A Delsarte–Yudin test of the vectors with 3 nonzero entries ±1 in 6 dimensions as a ground state of 1/(r² + 2) on S⁵

N = 160 classical particles lie on the unit sphere in ℝ⁶, and r is the chord between two. The energy E sums 1/(r² + 2) over all 12720 pairs, and E₀ is its minimum. The candidate is the vectors in ℝ⁶ with 3 entries ±1 and any others 0, normalized.

Bounds are rounded outwards (lower ones down, upper ones up). Unlike other decimals, differences from a bound (also as percentages) use its printed value.

A vector that shares j nonzero positions with a given one, i of them with the opposite sign, can be chosen in C(3, j) C(j, i) C(3, 3 − j) 2^(3 − j) ways, and the inner product is (j − 2i)/3.

With t = x·y = 1 − r²/2, a pair has f(t) = 1/(4 − 2t). The zonal polynomials of S⁵ are P₁ = t, P₂ = (6t² − 1)/5, P₃ = (8t³ − 3t)/5, P₄ = (80t⁴ − 48t² + 3)/35, P₅ = (24t⁵ − 20t³ + 3t)/7, P₆ = (112t⁶ − 120t⁴ + 30t² − 1)/21, P₇ = (128t⁷ − 168t⁵ + 60t³ − 5t)/15, … Decimals are calculated from unrounded values, and then rounded.
t | partners n | f | P₂ | P₃ | P₄ | P₅
−1 | 1 | 1/6 | 1 | −1 | 1 | −1
−2/3 | 18 | 3/16 | 1/3 | −2/27 | −41/567 | 62/567
−1/3 | 39 | 3/14 | −1/15 | 19/135 | −109/2835 | −29/567
0 | 44 | 1/4 | −1/5 | 0 | 3/35 | 0
1/3 | 39 | 3/10 | −1/15 | −19/135 | −109/2835 | 29/567
2/3 | 18 | 3/8 | 1/3 | 2/27 | −41/567 | −62/567
So E/N = ½ Σ n f = 34733/1680. The candidate's structure factors S_k = 1 + Σ n P_k are S₁ = 0, S₂ = 0, S₃ = 0, S₄ = 32/189, S₅ = 0, S₆ = 5120/5103, S₇ = 0, S₈ = 77152/40095, so it's a 3-design. Any configuration's S_k are sums of squares, and for h = Σ c_k P_k,
2E/N = 160c₀ − h(1) + Σ n (f − h) + Σ_(k≥1) c_k S_k.
A bound needs h ≤ f and c₁, c₂, … ≥ 0.

In an ideal 7-design, the 159 partners would have Σt = −1, Σt² = 77/3, Σt³ = −1, Σt⁴ = 9, Σt⁵ = −1, Σt⁶ = 4, Σt⁷ = −1. Gauss quadrature puts them at the roots of 830t⁴ + 350t³ − 393t² − 105t + 18, that is at −0.7754, −0.3754, 0.1229, 0.6062, with weights 10.94, 50.41, 67.83, 29.82. Let h touch f nearby. The divided differences of f at −4/5, −4/5, −2/5, −2/5, 1/5, 1/5, 3/5, 3/5 start, order by order, with 5/28, 25/392, 125/4704, 625/56448, 3125/508032, 15625/4572288, 0.0024409474, 0.0017435338.
Newton's products expand as
t + 4/5 = 4/5 + P₁
(t + 4/5)² = 121/150 + (8/5) P₁ + (5/6) P₂
(t + 4/5)²(t + 2/5) = 221/375 + (331/200) P₁ + (5/3) P₂ + (5/8) P₃
(t + 4/5)²(t + 2/5)² = 15347/30000 + (417/250) P₁ + (67/30) P₂ + (3/2) P₃ + (7/16) P₄
(t + 4/5)²(t + 2/5)²(t − 1/5) = 26353/150000 + (7363/10000) P₁ + (209/150) P₂ + (73/48) P₃ + (77/80) P₄ + (7/24) P₅
(t + 4/5)²(t + 2/5)²(t − 1/5)² = 131369/1500000 + (9419/25000) P₁ + (4747/6000) P₂ + (637/600) P₃ + (781/800) P₄ + (7/12) P₅ + (3/16) P₆
(t + 4/5)²(t + 2/5)²(t − 1/5)²(t − 3/5) = 76843/7500000 + (11863/200000) P₁ + (4733/30000) P₂ + (6763/24000) P₃ + (1463/4000) P₄ + (3563/9600) P₅ + (21/80) P₆ + (15/128) P₇
So h = 0.26153144 + 0.13841633 P₁ + 0.06130323 P₂ + 0.024426836 P₃ + 0.0090009934 P₄ + 0.0030677114 P₅ + 0.00091535526 P₆ + 0.00020432037 P₇. The slack f − h = (390625/224042112)(t + 4/5)²(t + 2/5)²(t − 1/5)²(t − 3/5)²/(2 − t) is nonnegative on [−1, 1). Hence E₀/N ≥ (160c₀ − h(1))/2 ≈ (160 × 0.26153144 − 220/441)/2, and
20.67308 ≤ E₀/N ≤ 20.67441.

These bounds differ by 0.00133, which is 1.1% of the 0.118 saved over random positions. Of the slack, 1.2% comes from t = −1, 0.7% from t = −2/3, 0.3% from t = −1/3, 2.1% from t = 0, 1.3% from t = 1/3, 2.1% from t = 2/3, 57.6% from S₄ and 34.7% from S₆. The candidate is not a ground state: numerical descent reaches a verified E/N ≤ 20.67319, which is below the candidate's E/N by 0.00121, or 91% of the gap. So 20.67308 ≤ E₀/N ≤ 20.67319.

Lower degrees give 19.81 (degree 1, contacts at −0.006), 20.39 (degree 2, contacts at −1, 0.156), 20.631 (degree 3, contacts at −0.418, 0.386), 20.661 (degree 4, contacts at −1, −0.268, 0.467), 20.6716 (degree 5, contacts at −0.629, −0.04, 0.556) and 20.6728 (degree 6).